Extended Bose–Hubbard model on the zigzag chain at fixed chemical potential: moment bootstrap

Each site of the infinite zigzag chain (short bonds join i to i + 1, and long bonds i to i + 2) holds any number of bosons, n = b†b. A site has 2 short bonds and 2 long bonds.
H = −Σ_short (b_i†b_j + h.c.) − 0.1 Σ_long (b_i†b_j + h.c.) + 2 Σ_short n_i n_j + 0.2 Σ_long n_i n_j + 8 Σ n_i(n_i − 1) − 6 Σ n_i.
Bound e, the lowest energy per site over all particle numbers.

Bounds and proved ranges are rounded outwards (lower ends down, upper ends up). Gaps come from the rounded bounds.

For a first lower bound, dropping (b_i − b_j)†(b_i − b_j) ≥ 0 and n_i n_j ≥ 0 from every bond leaves 8n(n − 1) − 8.2n on each site. For n = 0, 1, 2, … this convex function starts 0, −8.2, −0.4, 23.4, so e ≥ −8.2.

Trial states give the upper bounds −3.894 from a mean-field product with ⟨n⟩ = 0.89 and |⟨b⟩| = 0.45; −4.060 from a product of clusters of 4 sites; −4.077, −4.130, −4.134 and −4.134 from matrix-product states of bond dimension 2, 4, 8 and 12.

The bootstrap works with the moments of a large periodic lattice's ground state, which stays a ground state when averaged over the space group, complex conjugation and the global phase. Let 1 be a neighbour of site 0 across a short bond and 2 be a neighbour across a long bond, and average over the choices. Then
e = −6⟨n⟩ + 8⟨b†²b²⟩ − 2⟨b₀†b₁⟩ − 0.2⟨b₀†b₂⟩ + 2⟨n₀n₁⟩ + 0.2⟨n₀n₂⟩.
Minimizing this under constraints that the ground state obeys gives a lower bound. For any operators O, the matrix ⟨O†O′⟩ is positive (positivity), and ⟨[H, O]⟩ = 0 (stationarity). As no O can lower the energy, the matrix G(O, O′) = ½⟨O†[H, O′] + O′†[H, O]⟩ is positive too (stability). For example,
G(b, b) = 6⟨n⟩ − 16⟨b†²b²⟩ + 2⟨b₀†b₁⟩ + 0.2⟨b₀†b₂⟩ − 4⟨n₀n₁⟩ − 0.4⟨n₀n₂⟩
G(b†, b†) = −6 + 30.4⟨n⟩ + 16⟨b†²b²⟩ − 2⟨b₀†b₁⟩ − 0.2⟨b₀†b₂⟩ + 4⟨n₀n₁⟩ + 0.4⟨n₀n₂⟩
G(n, n) = 2⟨b₀†b₁⟩ + 0.2⟨b₀†b₂⟩
G(b², b²) = −4⟨b†²b²⟩ − 32⟨b†³b³⟩ + 4⟨b₀†²b₀b₁⟩ + 0.4⟨b₀†²b₀b₂⟩ − 8⟨b₀†²b₁†b₀²b₁⟩ − 0.8⟨b₀†²b₂†b₀²b₂⟩
G(b†b², b†b²) = −10⟨b†²b²⟩ − 42⟨b†³b³⟩ − 16⟨b†⁴b⁴⟩ + 4⟨b₀†²b₀b₁⟩ + 0.4⟨b₀†²b₀b₂⟩ − 4⟨b₀†²b₁†b₀²b₁⟩ − 0.4⟨b₀†²b₂†b₀²b₂⟩ + 2⟨b₀†³b₀²b₁⟩ + 0.2⟨b₀†³b₀²b₂⟩ − 4⟨b₀†³b₁†b₀³b₁⟩ − 0.4⟨b₀†³b₂†b₀³b₂⟩
G(b†², b†²) = 8 + 225.6⟨n⟩ + 196⟨b†²b²⟩ + 32⟨b†³b³⟩ − 8⟨b₀†b₁⟩ − 0.8⟨b₀†b₂⟩ + 32⟨n₀n₁⟩ + 3.2⟨n₀n₂⟩ − 4⟨b₀†²b₀b₁⟩ − 0.4⟨b₀†²b₀b₂⟩ + 8⟨b₀†²b₁†b₀²b₁⟩ + 0.8⟨b₀†²b₂†b₀²b₂⟩
G(b, b†b²) = −10⟨b†²b²⟩ − 16⟨b†³b³⟩ + 2⟨b₀†²b₀b₁⟩ + 0.2⟨b₀†²b₀b₂⟩ − 4⟨b₀†²b₁†b₀²b₁⟩ − 0.4⟨b₀†²b₂†b₀²b₂⟩

The first rung is positivity for the operators 1, b₀², b₀³, and b, b† and n on site 0 and its 4 neighbours. Later rungs add stationarity and stability, which grow with the moments in use, and these groups of operators with their adjoints (not counting any that the first rung has):
hops (8 operators): b_i†b_j, n_j on bonds at site 0
far (48 operators): b within seven steps
two-step (20 operators): b_i†b_k for two-step paths that contain site 0, other than the hops
cubics (42 operators): b_i, n_i b_i, n_i b_j, b_i†b_j² on the hops' bonds
pairs (17 operators): b_i², b_i b_j there
quartics (25 operators): b_i†²b_i², b_i†²b_i b_j, n_i n_j there
integers: ⟨O†(n₀ − m)(n₀ − m − 1)O′⟩ is positive, for m = 0…3 and O of degree 2 or less
Each dual certificate is checked in interval arithmetic. Its residual is controlled by a priori bounds ⟨b†ᵏbᵏ⟩ ≤ 1.6, 0.78, 0.19, 0.078, … for k = 1, 2, …, which follow from G(bᵏ, bᵏ) ≥ 0.

Each row keeps the earlier constraints. Where there was a choice, the first column shows the gap that each candidate would leave, and the best was taken. Gaps to −4.134 are relative to the size of the best trial state's hopping energy, which is 0.799.
gap if added | added | moments | largest matrix | e ≥ | gap | seconds (other candidates excluded)
– | first rung | 11 | 6 | −6.001 | 234% | 0.03
– | stationarity and stability | 29 | 6 | −6.001 | 234% | 0.02
hops 87%, far 234%, two-step 97%, cubics 30%, pairs 234%, quartics 234%, integers 203% | cubics | 100 | 26 | −4.373 | 30% | 0.05
hops 26%, far 28%, two-step 26%, pairs 23%, quartics 22%, integers 30% | quartics | 204 | 31 | −4.312 | 22% | 0.08
hops 16%, far 21%, two-step 17%, pairs 18%, integers 14% | integers | 204 | 31 | −4.247 | 14% | 0.1
hops 9.5%, far 13%, two-step 11%, pairs 13% | hops | 691 | 39 | −4.210 | 9.5% | 0.9
far 8.9%, two-step 7.4%, pairs 9.5% | two-step | 791 | 59 | −4.193 | 7.4% | 2
far 7.0%, pairs 7.4% | far | 2043 | 59 | −4.190 | 7.0% | 12
– | pairs | 2044 | 59 | −4.189 | 6.9% | 11
The last rung has 166 stationarity equations. Its gap is 37% without stability, 17% without quartics, 9.8% without integers, 9.6% without hops, 8.9% without two-step, 7.6% without cubics, 7.4% without far, 7.0% without stationarity and 7.0% without pairs.

Some optimal moments of the first and last rungs follow. They are uncertified, and quantities at an optimum use their unrounded values. Extremizing a moment on the last rung, with the energy held below the best trial state's, proves a range for it. A dash marks a first-rung moment that isn't in e, or a range that wasn't calculated.
moment | first rung | last rung | proved range
⟨n⟩ | 1.00 | 0.85 | 0.75 to 0.99
⟨b†²b²⟩ | 0.000 | 0.040 | 0.027 to 0.050
⟨b₀†b₁⟩ | 1.00 | 0.42 | 0.31 to 0.45
⟨b₀†b₂⟩ | 1.000 | 0.324 | –
⟨n₀n₁⟩ | 1.000 | 0.675 | –
⟨b†³b³⟩ | – | 0.0003 | –
At the last optimum, G(b, b†b²)² ≤ G(b, b) G(b†b², b†b²) reads 0.181² ≤ 2.38 × 0.107. The density is strictly between 0 and 1, which excludes a Mott insulator of integer filling. Maximizing e under the same constraints, with no trial state, gives e ≤ −3.914. In all, −4.189 ≤ e ≤ −4.134. Fitted to the last rung's moments, the operator A ≈ b₀ + 0.79n₀b₀ − 0.67 Σ_short b_j + 0.69 Σ_long b_j + 0.26n₀ Σ_short b_j − 0.24n₀ Σ_long b_j − 3.21 Σ_short n_j b_j + 0.44 Σ_long n_j b_j has ⟨A†A⟩ = 0.0026 before rounding, against 0.85 for its first term alone, so its square is a nearly tight constraint.

With stationarity, stability, cubics, quartics and integers added, at other chemical potentials:
coefficient of Σ n | e ≥ | trial state's e | ⟨n⟩
2 | −0.041 | −0.015 | 0.07 to 0.25
−2 | −1.54 | −1.41 | 0.40 to 0.66
−10 | −8.140 | −8.102 | 0.980 to 1.010
−14 | −12.150 | −12.102 | 0.992 to 1.050